Rydberg blockade on an 18-site patch of the square lattice, at detuning Δ = 0

18 atoms sit on a square grid of spacing 1 (dots are empty):
  1  .  2  3  4  .  5
  6  7  8  9 10 11 12
  .  . 13 14 15  .  .
  .  . 16 17 18  .  .
A radius of 1.2 blockades 23 pairs: 1–6, 2–3, 2–8, 3–4, 3–9, 4–10, 5–12, 6–7, 7–8, 8–9, 8–13, 9–10, 9–14, 10–11, 10–15, 11–12, 13–14, 13–16, 14–15, 14–17, 15–18, 16–17, 17–18. No such pair may be doubly excited. In units of half the Rabi frequency, H = −Σ σˣᵢ − Δk on the allowed configurations, where k counts excited atoms and Δ = 0. Bound the lowest energy E₀.

Bounds, including those on Hψ/ψ, ⟨k⟩ and the cliques' levels, are rounded outwards (lower ones down, upper ones up). Widths come from the printed bounds.

Keeping the blockade only inside the cliques {1,6}, {2,3}, {4}, {5,12}, {7,8}, {9,14}, {10,11}, {13,16}, {15,18}, {17} enlarges the space, which can only lower the energy. Each clique is then a superatom whose drive grows as √size, with lowest level −√2 > −1.415 and −√1 = −1, so E₀ ≥ −8×1.415 − 2×1 = −13.32.

Off-diagonal elements are ≤ 0, so E₀ ≥ min Hψ/ψ for any ψ > 0 (Barta). The N(k) configurations with k excitations leave at most F(k) atoms free to be excited. Take ψ = 0.75ᵏ. Then Hψ/ψ (last column) is lowest for an excited set that leaves the most free:
k | N | such a set | its free atoms | F | −k/0.75 − 0.75F ≥
0 | 1 | {} | {1…18} | 18 | −13.5
1 | 18 | {1} | {2,3,4,5,7…18} | 16 | −13.34
2 | 130 | {1,5} | {2,3,4,7…11,13…18} | 14 | −13.17
3 | 492 | {1,2,7} | {4,5,9…18} | 12 | −13
4 | 1066 | {1,2,4,7} | {5,9,11…18} | 10 | −12.84
5 | 1359 | {1,2,4,5,7} | {9,11,13…18} | 8 | −12.67
6 | 1020 | {1,2,4,5,7,11} | {9,13…18} | 7 | −13.25
7 | 449 | {1,2,4,5,7,9,11} | {13,15,16,17,18} | 5 | −13.09
8 | 115 | {1,2,4,5,7,9,11,13} | {15,17,18} | 3 | −12.92
9 | 16 | {1,2,4,5,7,9,11,13,15} | {17} | 1 | −12.75
10 | 1 | {1,2,4,5,7,9,11,13,15,17} | {} | 0 | −13.34
So this ψ gives E₀ ≥ −13.50. From above, ψ = 0.65ᵏ weights the rows by N×0.4225ᵏ ≈ 1, 7.61, 23.2, 37.1, 34.0, 18.3, 5.80, 1.08, 0.117, 0.00686, 0.000181. The unrounded weights give ⟨k⟩ ≥ 3.401, so E₀ ≤ −(2/0.65)⟨k⟩ ≤ −10.46.

Now let ψ be any function of k. Barta gives E₀ ≥ −12.95 if every ratio r(k) = ψ(k+1)/ψ(k) has F(k)r(k) ≤ 12.95 − k/r(k−1). Rounding each down:
  r(0) = 12.95/18 → 0.7194
  r(1) = (12.95 − 1/0.7194)/16 → 0.7224
  r(2) = (12.95 − 2/0.7224)/14 → 0.7272
  r(3) = (12.95 − 3/0.7272)/12 → 0.7353
  r(4) = (12.95 − 4/0.7353)/10 → 0.751
  r(5) = (12.95 − 5/0.751)/8 → 0.7865
  r(6) = (12.95 − 6/0.7865)/7 → 0.7601
  r(7) = (12.95 − 7/0.7601)/5 → 0.7481
  r(8) = (12.95 − 8/0.7481)/3 → 0.752
  r(9) = (12.95 − 9/0.752)/1 → 0.9819
and finally 12.95 − 10/0.9819 ≈ 2.8 ≥ 0. This is a tridiagonal eigenproblem with squared off-diagonals (k+1)F(k) = 18, 32, 42, 48, 50, 48, 49, 40, 27, 10. Rayleigh's upper bound replaces F(k) by its mean (k+1)N(k+1)/N(k), giving 18, 2²×130/18 ≈ 28.9, 3²×492/130 ≈ 34.1, 4²×1066/492 ≈ 34.7, 5²×1359/1066 ≈ 31.9, 6²×1020/1359 ≈ 27.0, 7²×449/1020 ≈ 21.6, 8²×115/449 ≈ 16.4, 9²×16/115 ≈ 11.3, 10²×1/16 ≈ 6.25.

Or each excited atom brings its own factor:
atoms | neighbours | factor | true occupation ≈
1, 5 | 1: {6} | 0.78 | 0.39
2, 4 | 2: {3,8} | 0.78 | 0.40
6, 12 | 6: {1,7} | 0.62 | 0.08
7, 11 | 7: {6,8} | 0.78 | 0.36
16, 18 | 16: {13,17} | 0.62 | 0.17
3 | 3: {2,4,9} | 0.62 | 0.04
13, 15 | 13: {8,14,16} | 0.78 | 0.27
17 | 17: {14,16,18} | 0.78 | 0.21
8, 10 | 8: {2,7,9,13} | 0.62 | 0.03
9 | 9: {3,8,10,14} | 0.78 | 0.33
14 | 14: {9,13,15,17} | 0.62 | 0.07
Of the 4667 configurations, none is worse than the first of these three:
  {3,6,8,10,12,14,16,18} excited, none free: −8/0.62 ≥ −12.904
  {1,2,4,5,7,9,11,13,15,17} excited, none free: −10/0.78 ≥ −12.821
  none excited, all free: −10×0.78 − 8×0.62 ≥ −12.760
So E₀ ≥ −12.904, against −13.50 with one factor.

Barta's and Rayleigh's bounds, each optimized separately, with parameters counted after symmetry and widths relative to the 10.8344 that driving provably gains:
  ψ(k), from the two tridiagonal eigenvalues (10 parameters): [−12.9481, −10.4916], 23%
  a factor per excited atom (11 parameters): [−12.8063, −10.7824], 19%
  × a function of k (20 parameters, 0.1 s): [−12.1592, −10.7893], 13%
  × a factor per free atom (30 parameters, 0.5 s): [−11.0840, −10.8293], 2.4%
  × pair factors at distance 2 in the blockade graph (45 parameters, 1 s): [−10.9899, −10.8303], 1.5%
  eigenvector (all 4667 configurations): [−10.8345, −10.8344]

Elsewhere ψ(k) gives [−4.05, −3.80] at Δ = −4, [−25.94, −22.85] at Δ = 2 and [−200.51, −200.31] at Δ = 20. For large Δ the ends approach −10Δ − 10/Δ and −10Δ − 6.25/Δ.